Moment hierarchy for the spin-1/2 XY model on the Shastry–Sutherland lattice with centred squares, J = (1, 1, 1)

Spins 1/2 with Pauli matrices X, Y, Z sit on the infinite Shastry–Sutherland lattice with centred squares. Its 2D cell has six sites (A1 to A4, B1, B2), and A2(0,−1) is A2 shifted by (0,−1) cells. Each cell's 18 bonds form three symmetry classes:
class 1, J₁ = 1: A1–A2, A1–A2(0,−1), A1–A3, A1–A3(−1,0), A2–A4, A2–A4(−1,0), A3–A4, A3–A4(0,−1) (making a connected net)
class 2, J₂ = 1: A1–A4(−1,0), A2–A3(0,1) (making dimers)
class 3, J₃ = 1: A1–B1, A1–B2, A2–B1(0,1), A2–B2, A3–B1(1,0), A3–B2, A4–B1(1,1), A4–B2 (spokes, making a connected net)
H = Σ J (XᵢXⱼ + YᵢYⱼ) counts each bond once. Bound the ground-state energy per site, e.

Bounds and proved ranges are rounded outwards (lower ends down, upper ends up). Gaps and percentages come from the printed numbers.

Let t₁, t₂, t₃ be the means of ⟨XX + YY⟩ over each class. Then e = (4/3)t₁ + (1/3)t₂ + (4/3)t₃. Averaged over spin rotations about z, a bond has ⟨XX⟩ = ⟨YY⟩ = t/2. Squares give a first bound. Products are symmetrized, so that anticommuting strings cancel, and a string outside H is bounded by ±1.
Call A1 site 0 and A2, A3, A2(0,−1), A3(−1,0), A4(−1,0), B1, B2 sites 1 to 7, with T₁ = X₀X₁+X₀X₂+X₀X₃+X₀X₄+Y₀Y₁+Y₀Y₂+Y₀Y₃+Y₀Y₄, T₂ = X₀X₅+Y₀Y₅ and T₃ = X₀X₆+X₀X₇+Y₀Y₆+Y₀Y₇. For V = 5.6 + 0.8 T₁ + T₂ + 0.2 T₃,
  0 ≤ V² = 31.36 + 8.96 T₁ + 11.2 T₂ + 2.24 T₃ + 0.64 T₁² + 1.6 T₁T₂ + 0.32 T₁T₃ + T₂² + 0.4 T₂T₃ + 0.04 T₃².
On average T₁ = 4t₁, T₂ = t₂, T₃ = 2t₃, T₁² ≤ 36 + 2t₂, T₁T₂ ≤ 4 + 2t₁, T₁T₃ ≤ 8 + 4t₃, T₂² ≤ 4, T₂T₃ ≤ 4 and T₃² ≤ 12, so 39.04 t₁ + 12.48 t₂ + 5.76 t₃ ≥ −69.44.
Call B1 site 0 and A1, A2(0,−1), A3(−1,0), A4(−1,−1) sites 1 to 4, with T₁ = X₀X₁+X₀X₂+X₀X₃+X₀X₄+Y₀Y₁+Y₀Y₂+Y₀Y₃+Y₀Y₄. For V = 3.7 + T₁,
  0 ≤ V² = 13.69 + 7.4 T₁ + T₁².
On average T₁ = 4t₃ and T₁² ≤ 24 + 8t₁, so 8t₁ + 29.6 t₃ ≥ −37.69.
Multiplying by 0.02596 and 0.03999 and adding gives e ≥ −3.30989 + R, with the remainder R = −0.00007 t₁ + 0.00936 t₂ + 0.0001 t₃ (rounded away from zero). Since t₁ ≤ 2, t₂ ≥ −2 and t₃ ≥ −2, R ≥ −0.01906. So e ≥ −3.3290.

Any state bounds e from above. These repeat a unit along the given cell vectors, perhaps with commuting or disjoint gates on top, so that interval arithmetic can evaluate them on the infinite lattice.
optimized unit | repeated by | e ≤
twelve unentangled spins | (1,1) (1,−1) | −1.2864
twelve spins with 36 commuting gates exp(−iθSᶻSᶻ), one a bond, in local axes | (1,1) (1,−1) | −1.3961
one 16-site and one 8-site cluster | (2,−2) (1,1) | −1.3815
one 16-site and one 8-site cluster joined by five 4-site gates | (2,−2) (1,1) | −1.4278

The matrix ⟨P†Q⟩ over any list of operators is positive semidefinite in every state. A ground state averaged over symmetries keeps its energy, so entries can be equated under translations and 8 point operations, and many vanish or coincide by spin symmetries and time reversal. Optimizing over the remaining entries, or moments, is a semidefinite program, whose dual certificate is verified in interval arithmetic. Lists are centred on A1 and B1, with 1 included, and reach is the sum of an operator's sites' distances from the centre, in bonds. For example, with A1, A2, A4(−1,0), B1 as sites 0 to 3, the matrix's real part includes
P \ Q | X₀ | X₁ | X₂ | iZ₀Y₂ | iZ₀Y₃
X₀ | 1 | (1/2)t₁ | (1/2)t₂ | (1/2)t₂ | (1/2)t₃
X₁ | (1/2)t₁ | 1 | (1/2)t₁ | 0 | 0
X₂ | (1/2)t₂ | (1/2)t₁ | 1 | −⟨Z₀Z₂⟩ | 0
iZ₀Y₂ | (1/2)t₂ | 0 | −⟨Z₀Z₂⟩ | 1 | ⟨Y₂Y₃⟩
iZ₀Y₃ | (1/2)t₃ | 0 | 0 | ⟨Y₂Y₃⟩ | 1

rung | operators added (how many at each centre) | moments | e ≥ | relative gap to −1.4278 | uncertified t₁, t₂, t₃ | seconds
1 | X, Y, Z to reach 1 (24+15); H's own bond strings to reach 1 (14+8) | 20 | −2.2277 | 56% | −0.72, −0.69, −0.78 | <0.1
2 | X, Y, Z to reach 4 (234+207); H's own bond strings to reach 5 (180+136) | 944 | −1.9941 | 40% | −0.65, −0.70, −0.68 | 1
3 | other Pauli strings on bonds to reach 2 (98+56) | 1357 | −1.7626 | 23% | −0.49, −0.74, −0.64 | 3
4 | X, Y, Z to reach 7 (660+615); other Pauli strings on bonds to reach 5 (630+476) | 4422 | −1.7544 | 23% | −0.48, −0.74, −0.65 | 82

Starting from rung 3's −1.7626, each group of operators is either dropped or extended by one shell, and the extensions' gains were used to choose rung 4:
operators | e ≥ if dropped | next reach (how many) | moments | e ≥ if extended
X, Y, Z | −1.9381 | 5 (351+315) | 1491 | −1.7586
H's own bond strings | −1.7861 | 6 (236+184) | 1672 | −1.7626
other Pauli strings on bonds | −1.9941 | 3 (252+168) | 2101 | −1.7588
Dropping other Pauli strings on bonds costs most, 0.2315 or 69% of that rung's gap. Of the extensions that were run, that of X, Y, Z gains most, 0.004 or 1.2% of that rung's gap.

Rung 4 raises the −3.3290 worked out above to −1.7544, with a separate certificate that isn't printed. So −1.7544 ≤ e ≤ −1.4278, which is 0.1414 to 0.4680 below the unentangled state's −1.2864. Diagonalizing 12 sites with periods (1,1) (1,−1) gives an uncertified −1.5666. Minimizing and maximizing a mean under rung 3 and e ≤ −1.4278 bounds it too.
symmetry-averaged mean | rung 4, uncertified | best trial state | proved range
t₁ | −0.482 | −0.360 | −1.103 to 0.183
t₂ | −0.745 | −0.477 | −1.776 to 1.022
t₃ | −0.647 | −0.591 | −0.952 to −0.147
XX on A1–B1(0,1) (2 steps) | 0.292 | not run | −0.337 to 0.579
XX on A1–A4 (2 steps) | 0.297 | not run | −0.215 to 0.830
XX on A1–B1(1,1) (3 steps) | −0.286 | not run | −0.746 to 0.528
XX on A1–B1(−1,0) (3 steps) | 0.061 | not run | not run
XX on A1–B1(1,−1) (4 steps) | 0.160 | not run | not run

At other values of J₂, rung 3 and a state with commuting gates, its repeating unit and angles chosen afresh for each row, give these bounds, beside the rung's uncertified means:
J₂ | e ≥ | e ≤ | relative gap | t₁ | t₂ | t₃ | XX on A1–B1(0,1)
0.25 | −1.7432 | −1.5343 | 14% | −0.92 | 0.49 | −0.42 | 0.14
0.5 | −1.7127 | −1.4808 | 16% | −0.83 | 0.22 | −0.48 | 0.19
0.75 | −1.7174 | −1.4344 | 20% | −0.66 | −0.32 | −0.57 | 0.24
1.25 | −1.8379 | −1.5208 | 21% | −0.35 | −1.04 | −0.71 | 0.31
1.5 | −1.9331 | −1.6343 | 18% | −0.25 | −1.22 | −0.74 | 0.33
2 | −2.1543 | −1.8775 | 15% | −0.15 | −1.41 | −0.76 | 0.35